Ternary alloy on the NbO net: how to share the energy among clusters

The infinite NbO net consists of the integer points (x, y, z) with one or two odd coordinates, with metric R² = x² + y² + z². Each site holds an atom X, Y or Z. An X or Y has the energy −μ, and a pair of them has V, labelled by its symmetry class and species. Z has no energy.

class | R² | example | pairs per site
1 | 1 | (1,0,0) to (1,1,0) | 2

Bound the ground-state energy per site, E₀, for (V₁_XX, V₁_YY, V₁_XY, μ_X, μ_Y) = (3, 1, 1, 1, 2), (3, 3, 3, 3, 1) and (5, 4, −2, 1, 2).

With θ and P the fractions of sites and of ordered pairs that hold those species, the energy per site is E = 2V₁_XX P₁_XX + 2V₁_YY P₁_YY + 4V₁_XY P₁_XY − μ_X θ_X − μ_Y θ_Y. If a cluster's energy ε averages to E over its symmetry images, then E₀ ≥ min ε. Equal shares divide each coefficient by the number of such terms in the cluster. Optimized shares, from a linear program, move weight between terms that are congruent under the lattice's symmetries. Consistent marginals also allow differences of congruent products that are not in H, which average to zero too. Every bound is checked exactly on all states. The clusters need not be nested, and a site's letter also stands for its value.

sites | cluster | terms in θ_X, θ_Y, P₁_XX, P₁_YY, P₁_XY | states up to symmetry
2 | a (1,0,0), b (1,1,0) | 2, 2, 1, 1, 2 | 6
3 | a (0,1,0), b (1,1,0), c (2,1,0) | 3, 3, 2, 2, 4 | 18
6 | a (1,0,0), b (0,1,0), c (1,1,0), d (0,0,1), e (1,0,1), f (0,1,1) | 6, 6, 6, 6, 12 | 92
8 | a (−1,−1,0), b (0,−1,0), c (1,−1,0), d (−1,0,0), e (1,0,0), f (−1,1,0), g (0,1,0), k (1,1,0) | 8, 8, 8, 8, 16 | 954

The 2-site cluster can be checked by hand. The table below lists its states up to symmetry, with their sums of the terms in θ_X, θ_Y, P₁_XX, P₁_YY, P₁_XY, and their energies.
For (3, 1, 1, 1, 2), equal shares for (θ_X, θ_Y, P₁_XX, P₁_YY, P₁_XY) are (−1/2, −1, 6, 2, 2), which gives ε₁ ≥ −1.
For (3, 3, 3, 3, 1), equal shares are (−3/2, −1/2, 6, 6, 6), which gives ε₂ ≥ −3/2.
For (5, 4, −2, 1, 2), equal shares are (−1/2, −1, 10, 8, −4), which gives ε₃ ≥ −11/2.

ab | sums of its terms | 2ε₁ | 2ε₂ | 2ε₃
ZZ | 0, 0, 0, 0, 0 | 0 | 0 | 0
ZX | 1, 0, 0, 0, 0 | −1 | −3 | −1
ZY | 0, 1, 0, 0, 0 | −2 | −1 | −2
XX | 2, 0, 1, 0, 0 | 10 | 6 | 18
XY | 1, 1, 0, 0, 1 | 1 | 8 | −11
YY | 0, 2, 0, 1, 0 | 0 | 10 | 12

For (3, 1, 1, 1, 2), take species Y where x + y + z ≡ 0 mod 2; otherwise species Z (6-site cell). Its moments (θ_X, θ_Y, P₁_XX, P₁_YY, P₁_XY) are (0, 1/2, 0, 0, 0), so E₀ ≤ −1. The table gives a lowest state of each cluster under equal shares, and its lower bounds. Gaps, in brackets, are relative to the ordering energy (a uniformly random configuration’s energy minus this one’s), 1/3 + 1 = 4/3. Consistent marginals gain nothing over optimized shares on these clusters. An entry “same” repeats the bound to its left.

sites | lowest state | equal | optimized
2 | ZY | −1 | same
3 | YZY | −4/3 (25%) | −1
6 | ZZYZYY | −1 | same
8 | ZYZYYZYZ | −1 | same

So E₀ = −1. On 3 sites equal shares pick YZY, which, averaged over the cluster's symmetries, gives ⟨bʸ⟩ = 0 but ⟨aʸ⟩ = 1 (aˣ is 1 if a holds X, and otherwise 0), although these are congruent.

For (3, 3, 3, 3, 1), take species X where x + y + z ≡ 0 mod 2; otherwise species Z (6-site cell). Its moments are (1/2, 0, 0, 0, 0), so E₀ ≤ −3/2. Gaps, in brackets, are relative to the ordering energy, 4/3 + 3/2 = 17/6. Consistent marginals gain nothing over optimized shares on these clusters.

sites | lowest state | equal | optimized
2 | ZX | −3/2 | same
3 | XZX | −2 (18%) | −3/2
6 | ZZXZXX | −3/2 | same
8 | ZXZXXZXZ | −3/2 | same

So E₀ = −3/2. On 3 sites equal shares pick XZX, which gives ⟨bˣ⟩ = 0 but ⟨aˣ⟩ = 1.

For (5, 4, −2, 1, 2), take species Y where x + y + z ≡ 0 mod 2; otherwise species X (6-site cell). Its moments are (1/2, 1/2, 0, 0, 1/2), so E₀ ≤ −11/2. Gaps, in brackets, are relative to the ordering energy, 1/9 + 11/2 = 101/18. Consistent marginals gain nothing over optimized shares on these clusters.

sites | lowest state | equal | optimized
2 | XY | −11/2 | same
3 | YXY | −17/3 (3.0%) | −11/2
6 | XXYXYY | −11/2 | same
8 | XYXYYXYX | −11/2 | same

So E₀ = −11/2. On 3 sites equal shares pick YXY, which gives ⟨aˣbʸ⟩ = 0 but ⟨aʸbˣ⟩ = 1.

The linear programs for the two largest clusters took 0.04 s on 6 sites and 0.3 s on 8 sites.